Bazley's bounds for two electrons on a sphere around a magnetic monopole

Two electrons on a sphere that is pierced evenly by two flux quanta have H = ½(π₁² + π₂²) + V, with V = 0.8/r along the chord r, for unit radius. For a radius of 0.8 bohr the energy is E/0.64 hartree. The π are kinetic momenta, every Landau level is kept, and there is no Zeeman term. E is the lowest level with total angular momentum 0, whose states are spatially symmetric.

Bounds are rounded outwards (lower ones down, upper ones up); a tiny safety margin can shift even round values. Gaps come from the printed numbers.

Write the state as f(r) times the free state in the lowest Landau level. On f, H = 1 + K + V, and means ⟨…⟩ have the weight r⁵ on [0, 2]. Here Krᵏ = ¼k(k + 6) rᵏ − k(k + 4) rᵏ⁻², so Kr² = −12 + 4r² and Kr⁴ = −32r² + 10r⁴. ⟨Krᵏ⟩ = 0 and ⟨r⟩ = 12/7 give ⟨r⁻¹⟩ = 3/5, ⟨r²⟩ = 3, ⟨r³⟩ = 16/3, ⟨r⁴⟩ = 48/5, ⟨r⁵⟩ = 192/11, ⟨r⁶⟩ = 32, ⟨r⁷⟩ = 768/13, ⟨r⁸⟩ = 768/7 and ⟨r⁹⟩ = 1024/5.

K has eigenfunctions f₀ = 1, f₁ = 1 − (1/3)r² and f₂ = 1 − (5/6)r² + (5/32)r⁴, at 0, 4 and 10, and ⟨f₁²⟩ = ⟨1 − (2/3)r² + (1/9)r⁴⟩ = 1 − 2 + 16/15 = 1/15 and ⟨f₂²⟩ = ⟨1 − (5/3)r² + (145/144)r⁴ − (25/96)r⁶ + (25/1024)r⁸⟩ = 1 − 5 + 29/3 − 25/3 + 75/28 = 1/84. If P projects on the first n, Schwarz's inequality gives Bazley's V ≥ P(PV⁻¹P)⁻¹P. K plus this smaller operator is an n × n matrix with all other levels untouched, so its levels are lower bounds. V⁻¹ = r/0.8 needs
⟨f₀|r|f₀⟩ = ⟨r⟩ = 12/7
⟨f₀|r|f₁⟩ = ⟨r − (1/3)r³⟩ = 12/7 − 16/9 = −4/63
⟨f₁|r|f₁⟩ = ⟨r − (2/3)r³ + (1/9)r⁵⟩ = 12/7 − 32/9 + 64/33 = 68/693
⟨f₀|r|f₂⟩ = ⟨r − (5/6)r³ + (5/32)r⁵⟩ = 12/7 − 40/9 + 30/11 = −2/693
⟨f₁|r|f₂⟩ = ⟨r − (7/6)r³ + (125/288)r⁵ − (5/96)r⁷⟩ = 12/7 − 56/9 + 250/33 − 40/13 = −82/9009
⟨f₂|r|f₂⟩ = ⟨r − (5/3)r³ + (145/144)r⁵ − (25/96)r⁷ + (25/1024)r⁹⟩ = 12/7 − 80/9 + 580/33 − 200/13 + 5 = 149/9009.
Normalized, V⁻¹ ≈ [[2.143, −0.3074, −0.03306], [−0.3074, 1.840, −0.4039], [−0.03306, −0.4039, 1.737]], which is inverted before rounding.
n = 1 gives the level 0.8/(12/7) ≈ 0.467 < 4, so E − 1 ≥ 0.466.
For n = 2, inverting and adding K gives [[0.4781, 0.0799], [0.0799, 4.5569]], with lowest eigenvalue 2.5175 − √(2.0394² + 0.0799²) ≈ 0.477 < 10, so E − 1 ≥ 0.476.
For n = 3, inverting and adding K gives [[0.4795, 0.0865, 0.0293], [0.0865, 4.5884, 0.1385], [0.0293, 0.1385, 10.6086]], with lowest eigenvalue 0.478 < 18, so E − 1 ≥ 0.477.

From above, ⟨1/r − (1/3)r⟩ = 3/5 − 4/7 = 1/35 and ⟨1/r − (2/3)r + (1/9)r³⟩ = 3/5 − 8/7 + 16/27 = 47/945 give the Ritz matrix [[0.480, 0.089], [0.089, 4.597]], with lowest eigenvalue 2.5385 − √(2.0585² + 0.089²) ≈ 0.478. Here are the bounds on E − 1, with gaps relative to V's shift of this level, about 0.478.
n | lower | upper | gap
1 | 0.466 | 0.481 | 3.1%
2 | 0.4765 | 0.4781 | 0.33%
4 | 0.47786 | 0.47799 | 0.027%
8 | 0.4779762 | 0.4779828 | 0.0014%
16 | 0.47798235 | 0.47798264 | 6.1×10⁻⁵%
32 | 0.477982621 | 0.477982632 | 2.3×10⁻⁶%
Even functions miss the cusp f′(0)/f(0) = 4/25. Altogether 1.477982621 ≤ E ≤ 1.477982632.